¹⁹⁴Pb in the i13/2–p3/2–f5/2–p1/2 shell model with pairing and quadrupole forces

¹⁹⁴Pb is modelled as twelve neutrons outside an inert ¹⁸²Pb core, in the finite basis of the orbits 0i13/2, 2p3/2, 1f5/2 and 2p1/2 at ε = 0, 0.7, 1 and 1.6 MeV. They interact only through pairing of time-reversed states, with G = 0.12 MeV (so that a J = 0 pair in one orbit gains (j + ½)G), and the force −0.012 MeV·(r₁r₂/b²)² P₂(cos θ₁₂) between distinct nucleons, for oscillator orbitals of length b. Bound the ground-state energy E, the lowest of 465,176 levels.

Bounds are rounded outwards (lower ones down, upper ones up). Gaps come from the printed numbers, and each set of other percentages is rounded to sum to 100%, counting any unlisted rest.

Some diagonal elements of the interaction V, in MeV:
i13/2–i13/2, J = 0, 2, 4, 6, 8, 10, 12: −1.01, −0.14, −0.07, 0.004, 0.07, 0.08, −0.01
i13/2–p3/2, J = 5…8: −0.07, 0.04, 0.07, −0.05
i13/2–f5/2, J = 4…9: −0.10, −0.02, 0.04, 0.07, 0.04, −0.07
p3/2–p3/2, J = 0, 2: −0.34, 0.06
p3/2–f5/2, J = 1…4: −0.07, −0.005, 0.08, −0.02
f5/2–f5/2, J = 0, 2, 4: −0.48, −0.01, 0.06
Between J = 0 pairs in i13/2, p3/2, f5/2, p1/2, V ≈ [−1.01, −0.45, −0.55, −0.32; −0.45, −0.34, −0.32, −0.31; −0.55, −0.32, −0.48, −0.36; −0.32, −0.31, −0.36, −0.12].

Average over all determinants of (i13/2)¹². Pair counts times means of the unrounded V are 66·0.0036 for i13/2–i13/2. With Σε = 0, this centroid gives E ≤ 0.24.

H is the sum over 66 pairs of V + (ε₁ + ε₂)/11, whose lowest eigenvalues are at least −1.692 (J = 0⁺), −0.137 (J = 2⁺), −0.128 (J = 0⁺), −0.074 (J = 4⁺) and −0.030 (J = 5⁻). So E ≥ 66·(−1.692) ≥ −111.68. By Yang's bound one pair state holds at most 12·16/(2·26) = 48/13 pairs, so filling the multiplets gives E ≥ (48/13)·(−1.692) + (240/13)·(−0.137) + (48/13)·(−0.128) + (432/13)·(−0.074) + (90/13)·(−0.030) ≥ −11.92.

Minimizing ⟨H⟩ over two-body density matrices that obey necessary conditions gives a lower bound. Coupled to good angular momentum, the matrix has 67 entries. D, Q and G require ⟨O†O⟩ ≥ 0 for O = aa, a†a† and a†a, and T1 and T2 require ⟨O†O + OO†⟩ ≥ 0 for a†a†a† and a†a†a, in blocks labelled by the rank and parity of O. Where a row's optimum clearly violates a block not yet imposed, one is named.
conditions | blocks, largest size | E ≥ | gap | violated eigenvalue | time
D | 15, 6 | −111.661 | 4052% | G(1⁺): −4.8 | 20 ms
DQ | 30, 6 | −111.661 | 4052% | G(1⁺): −4.8 | 30 ms
DG | 35, 9 | −3.324 | 32% | Q(2⁺): −0.090 | 50 ms
DQG | 50, 9 | −3.231 | 29% | T2(7/2⁺): −0.34 | 60 ms
+T1 | 80, 16 | −2.993 | 20% | T2(7/2⁺): −0.17 | 0.2 s
+T2 | 115, 50 | −2.547 | 3.4% | – | 1 s
From above, Hartree–Fock (0.2 s) gives 0.003, seniority 0 (24 states, 20 ms) gives −2.353 and diagonalization in the better parity sector (232,656 states, 13 s) gives −2.455. So −2.547 ≤ E ≤ −2.455 MeV, with the lower bound from the +T2 row, whose own certificate isn't printed. Gaps to that upper bound are shares of 2.695 MeV, the trial state's gain below the centroid.

In the trial state, the DQG certificate's squares make up its gap of 0.776 MeV (D 49%, G 35%, Q 16%). Of its 20 G blocks, these matter most. Listed, from unrounded values, are the lowest eigenvalue at the DQ optimum, the MeV lost if the block is dropped, its squares' value in the trial state, and the main transitions in its leading square.
block | eigenvalue | loss | value | transitions
(1⁺) | −4.82 | 0.70 | 0.01 | 66% i13/2→i13/2, 21% f5/2→f5/2, 10% p3/2→p3/2
(3⁺) | −4.82 | 0.28 | 0.01 | 99% i13/2→i13/2
(5⁻) | −4.66 | 0.20 | 0.05 | 61% p3/2→i13/2, 22% f5/2→i13/2, 13% i13/2→p3/2
(6⁻) | −4.77 | 0.14 | 0.06 | 69% p1/2→i13/2, 13% p3/2→i13/2, 11% f5/2→i13/2
(5⁺) | −4.82 | 0.12 | 0.01 | 99% i13/2→i13/2
(4⁻) | −4.48 | 0.065 | 0.01 | 87% f5/2→i13/2, 13% i13/2→f5/2
(2⁺) | −4.61 | 0.035 | 0.01 | 33% f5/2→p3/2, 20% p1/2→p3/2, 15% p3/2→f5/2
(7⁺) | −4.82 | 0.023 | 0.01 | 100% i13/2→i13/2

The orbits' occupations (uncertified), and the number of pairs in the fullest J = 0 state, with I the total spin:
optimum | i13/2 | p3/2 | f5/2 | p1/2 | pairs | ⟨I²⟩
DQ | 6.75 | 1.80 | 2.50 | 0.94 | 66.00 | −3584.2
DQG | 8.05 | 1.75 | 1.69 | 0.50 | 2.95 | 0.1
+T1 | 8.96 | 1.39 | 1.35 | 0.30 | 3.01 | 0.02
+T2 | 9.43 | 1.22 | 1.15 | 0.20 | 2.95 | 0.5
Hartree–Fock | 12.00 | 0 | 0 | 0 | 0.86 | 13.0
seniority 0 | 9.67 | 1.15 | 1.01 | 0.17 | 2.98 | 0
diagonalization | 9.53 | 1.20 | 1.08 | 0.19 | 2.97 | 0

With ⟨H⟩ ≤ −2.45 added, the last rung proves that the lowest state has, on average, 8.66 to 10.21 nucleons in i13/2, 0.66 to 1.83 in p3/2, 0.59 to 1.76 in f5/2 and 0.04 to 0.46 in p1/2. So i13/2 holds at least 1.79 fewer than the 12 of simple filling.